Two-sided Dirac bounds for a quark with scalar confinement

In the continuum in three dimensions (ħ = c = 1, unit mass), the radial Dirac equations are G′ + κG/r = (1 + S + E − V)F and F′ − κF/r = (1 + S − E + V)G, with V = −0.6e^(−r)/r and S = 0.05√r. The less singular solution is taken at r = 0. Bound the lowest level above −1 for κ = −1, κ = −2 and κ = 1. Errors are relative to E.

Bounds are rounded outwards (lower ones down, upper ones up). Errors come from the printed numbers.

Eliminating F shows that Q = ∫[(G′ + κG/r)²/(1 + S + E − V) + (1 + S − E + V)G²] dr vanishes on an eigenfunction. Its denominator is positive for E > −1, as V ≤ S. Completing the square with any guess y(r) for −F/G gives Q ≥ ∫(1 + y²)(L − E)G² dr, where L = V + ((1 + S)(1 − y²) + y′ − 2κy/r)/(1 + y²). So E ≥ inf L. Since Q falls as E rises, any G with Q < 0 at a trial energy puts a level below it (Talman's minimax). Averages are taken in G². From a simple start, and with coefficients from convex optimization, each step adds the term that does best and can be rounded and proved in interval arithmetic, with near ties going to the shorter formula. A few of the others, picked by rank, are compared with it, using unrounded and uncertified optima. The tables give L at a few radii, the lower bound's error, and the time to round and prove it. Errors are measured from the middle of a validated node count's interval.

Take κ = −1.
1. With y = 0.34, L = V + (0.8844(1 + S) + 0.68/r)/1.1156 ≥ 0.97, tightest at r ≈ 9.8.
2. Adding r/√(4 + r²) removes 97% of the error. That gain would be about as large with e^(−r) and 83% with e^(−2r). With y = 1/3 − 0.18r/√(4 + r²), y′ + 2y/r = 2/(3r) − 0.36(6 + r²)/(4 + r²)^(3/2) and L ≥ 1.1092, tightest at r ≈ 3.3.
3. Adding e^(−0.1r) removes 54% of the error. That gain would be about as large with r e^(−0.5r) and 67% with 1/(0.5 + r). With y = 0.42 − 0.205r/√(4 + r²) − 0.0857e^(−0.1r), y′ + 2y/r = 0.84/r − 0.41(6 + r²)/(4 + r²)^(3/2) + 0.00857(r − 20)e^(−0.1r)/r and L ≥ 1.1117, tightest at r ≈ 1.5 and 5.2.
4. Adding r e^(−2r) removes 70% of the error. That gain would be 84% as large with r/(2 + r) and 36% with r/√(0.01 + r²). With y = 0.46 − 0.236r/√(4 + r²) − 0.1078e^(−0.1r) − 0.0897r e^(−2r), y′ + 2y/r = 0.92/r − 0.472(6 + r²)/(4 + r²)^(3/2) + 0.01078(r − 20)e^(−0.1r)/r + 0.0897(2r − 3)e^(−2r) and L ≥ 1.11317, tightest at r ≈ 0.58, 1.5 and 5.0.
A node count gives 1.113805 < E < 1.113806.
step | L(0.4) | L(1.5) | L(3.2) | L(5.8) | L(10) | error | time
1 | 1.34 | 1.16 | 1.05 | 0.99 | 0.98 | 13% | 20 ms
2 | 1.1485 | 1.1115 | 1.1093 | 1.1138 | 1.1325 | 0.41% | 0.2 s
3 | 1.1436 | 1.1118 | 1.1130 | 1.1119 | 1.1180 | 0.19% | 0.2 s
4 | 1.11481 | 1.11318 | 1.11355 | 1.11331 | 1.11774 | 0.057% | 0.4 s
G = r e^(−0.42r) has ⟨V + S⟩ ≈ 0.038132 and ⟨0.42²/(2.1165 + S − V)⟩ ≈ 0.078298, whose sum is below 0.1165, so E ≤ 1.1165 (0.24%). G = r^0.79 e^(−0.355r) has ⟨V + S⟩ ≈ 0.0235945 and ⟨(0.21/r + 0.355)²/(2.11404 + S − V)⟩ ≈ 0.0904356, whose sum is below 0.11404, so E ≤ 1.11404 (0.021%). The Schrödinger equation gives about 1.1243, rest mass included, which these bounds exclude even without the node count.

Take κ = −2.
1. With y = 0.154, L = V + (0.976284(1 + S) + 0.616/r)/1.023716 ≥ 1.163, tightest at r ≈ 8.6.
2. Adding r/(25 + r²) removes 78% of the error. That gain would be 92% as large with r e^(−0.2r). With y = 0.25 − 1.31r/(25 + r²), y′ + 4y/r = 1/r − 1.31(125 + 3r²)/(25 + r²)² and L ≥ 1.1731, tightest at r ≈ 6.0 and 12.
3. Adding r/(4 + r²) removes 78% of the error. That gain would be 92% as large with r e^(−r). With y = 0.225 − 0.7r/(25 + r²) − 0.33r/(4 + r²), y′ + 4y/r = 0.9/r − 0.7(125 + 3r²)/(25 + r²)² − 0.33(20 + 3r²)/(4 + r²)² and L ≥ 1.1753, tightest at r ≈ 3.6 and 9.7.
A node count gives 1.175914 < E < 1.175915.
step | L(3) | L(5.1) | L(7.9) | L(11) | L(20) | error | time
1 | 1.227 | 1.179 | 1.164 | 1.167 | 1.197 | 1.1% | 20 ms
2 | 1.1963 | 1.1737 | 1.1735 | 1.1732 | 1.1788 | 0.24% | 80 ms
3 | 1.17560 | 1.17572 | 1.17557 | 1.17551 | 1.1866 | 0.052% | 0.3 s
G = r² e^(−0.3r) has ⟨V + S⟩ ≈ 0.139000 and ⟨0.3²/(2.1778 + S − V)⟩ ≈ 0.038794, whose sum is below 0.1778, so E ≤ 1.1778 (0.16%). G = r² e^(−0.421√(r² + 64)) has ⟨V + S⟩ ≈ 0.1394572 and ⟨(0.421r/√(64 + r²))²/(2.17604 + S − V)⟩ ≈ 0.0365794, whose sum is below 0.17604, so E ≤ 1.17604 (0.011%).

Take κ = 1.
1. With y = −0.34, L = V + (0.8844(1 + S) + 0.68/r)/1.1156 ≥ 0.97, tightest at r ≈ 9.8.
2. Adding r/(2 + r) removes 99% of the error. That gain would be 99.8% as large with 1/(1 + r). With y = −1.14 + 1.3826r/(2 + r), y′ − 2y/r = 2.28/r − 2.7652(1 + r)/(2 + r)² and L ≥ 1.1745, tightest at r ≈ 3.6 and 9.9.
3. Adding r/(4 + r²) removes 73% of the error. That gain would be 68% as large with e^(−r). With y = −1.8 + 2.058r/(2 + r) + 0.986r/(4 + r²), y′ − 2y/r = 3.6/r − 4.116(1 + r)/(2 + r)² − 0.986(4 + 3r²)/(4 + r²)² and L ≥ 1.17575, tightest at r ≈ 4.8 and 9.9.
A node count gives 1.176218 < E < 1.176219.
step | L(2) | L(4.9) | L(7.8) | L(11) | L(20) | error | time
1 | 1.11 | 1.00 | 0.98 | 0.98 | 1.00 | 18% | 20 ms
2 | 1.1886 | 1.1752 | 1.1749 | 1.1747 | 1.1847 | 0.15% | 0.1 s
3 | 1.18119 | 1.17579 | 1.17590 | 1.17583 | 1.18325 | 0.040% | 0.4 s
G = r² e^(−0.3r) has ⟨V + S⟩ ≈ 0.139000 and ⟨(3/r − 0.3)²/(2.1779 + S − V)⟩ ≈ 0.038853, whose sum is below 0.1779, so E ≤ 1.1779 (0.14%). G = r² e^(−0.421√(r² + 64)) has ⟨V + S⟩ ≈ 0.1394572 and ⟨(3/r − 0.421r/√(64 + r²))²/(2.17651 + S − V)⟩ ≈ 0.0370468, whose sum is below 0.17651, so E ≤ 1.17651 (0.025%).

Without the node counts, the best bounds above put E(−2) − E(−1) between 0.0612 and 0.0629, and E(1) − E(−2) between −0.0003 and 0.0013, which leaves the sign of this spin–orbit splitting open.